Two equal rooms joined by two doors

The hard box 0 < x < 22, 0 < y < 10 has a thin hard wall at x = 11, open for 0 < y < 1 and 2 < y < 10. Bound the lowest levels of the continuum −∇².

Bounds, including those on the lowest level's shift, are rounded outwards (lower ones down, upper ones up). Gaps and the shift come from the printed numbers.

Without the wall, the first levels are 73π²/6050 = 0.1191 and 221π²/12100 = 0.18026. With the doors shut, the first is 221π²/12100 = 0.18026. At energy E, the mode sin qy with q = mπ/10 has κ = √(q² − E), and with unit value at the wall and zero at both ends, its slope drops there by D = 2κ coth 11κ.

Weinstein's method lowers the levels by relaxing ψ = 0 on the wall to the single condition ∫gψ dy = 0. Take g = 1 on (1, 1.25), 1 on (1.25, 1.75) and 4 on (1.75, 2), so that G = ∫g sin qy dy = [cos(q) + 3 cos(7q/4) − 4 cos(2q)]/q. At E = 0.128:

m | κ | D | G | G²/D ≤
1 | 0.171184i | −0.11051 | 0.8687 | −6.828
2 | 0.5165 | 1.033 | 1.488 | 2.144
3 | 0.8719 | 1.744 | 1.6854 | 1.629
4 | 1.2046 | 2.409 | 1.418 | 0.835
5 | 1.5295 | 3.059 | 0.782 | 0.200
6 | 1.8507 | 3.701 | −0.019 | 0.001
7 | 2.170 | 4.340 | −0.743 | 0.128
8 | 2.4877 | 4.975 | −1.183 | 0.282
9 | 2.8047 | 5.609 | −1.233 | 0.272
10 | 3.121 | 6.242 | −0.916 | 0.135

The later terms add at most 0.621, for a total of at most −0.581. A negative total means that the constraint removes the one level below E, so λ₁ ≥ 0.128. From above, let ψ solve −∇²ψ = Eψ in each room. Across the doors it is piecewise linear, with 0 at the ends and 0 at 0.5, 1 at 2.5 and 2 at 6. Its transform is F = [−2 sin(2q) + 12/7 sin(5q/2) + 11/14 sin(6q)]/q². At E = 0.132:

m | κ | D | F | F²D ≤
1 | 0.18249i | −0.1703 | 7.942 | −10.74
2 | 0.5126 | 1.025 | −1.646 | 2.78
3 | 0.8696 | 1.739 | −1.297 | 2.93
4 | 1.203 | 2.406 | −0.271 | 0.18
5 | 1.528 | 3.056 | −0.491 | 0.74
6 | 1.8496 | 3.699 | −0.362 | 0.49
7 | 2.169 | 4.338 | 0.238 | 0.25
8 | 2.487 | 4.974 | 0.374 | 0.70
9 | 2.804 | 5.608 | 0.205 | 0.24
10 | 3.1205 | 6.241 | 0.174 | 0.19

The later terms add at most 1.50, for a total of at most −0.74. This has the sign of ∫|∇ψ|² − Eψ², so λ₁ ≤ 0.132. With several functions of each kind the sums become matrices, whose negative eigenvalues count the levels. The first row below starts afresh, with a constant g on each piece of wall and a single hat function in each door, and later rows subdivide these, most finely near the wall's tips. Levels that the first row already fixes to within 0.05% are left out.

functions g, ψ | λ₁ | λ₃ | λ₅ | λ₁'s gap/shift | time
1, 2 | 0.1279 to 0.1365 | 0.2900 to 0.2978 | 0.440 to 0.475 | 17% | 0.1 s
4, 5 | 0.1287 to 0.1310 | 0.2908 to 0.2936 | 0.441 to 0.460 | 4.5% | 90 ms
8, 12 | 0.12895 to 0.12930 | 0.2910 to 0.2915 | 0.4422 to 0.4442 | 0.68% | 0.1 s
18, 27 | 0.129017 to 0.129056 | 0.2911 to 0.2912 | 0.4424 to 0.4427 | 0.076% | 0.3 s

The shift of λ₁ from the shut room is 0.05120 to 0.05125, and the table divides by the first. This shift is also the splitting from the lowest odd state, since that ignores the doors.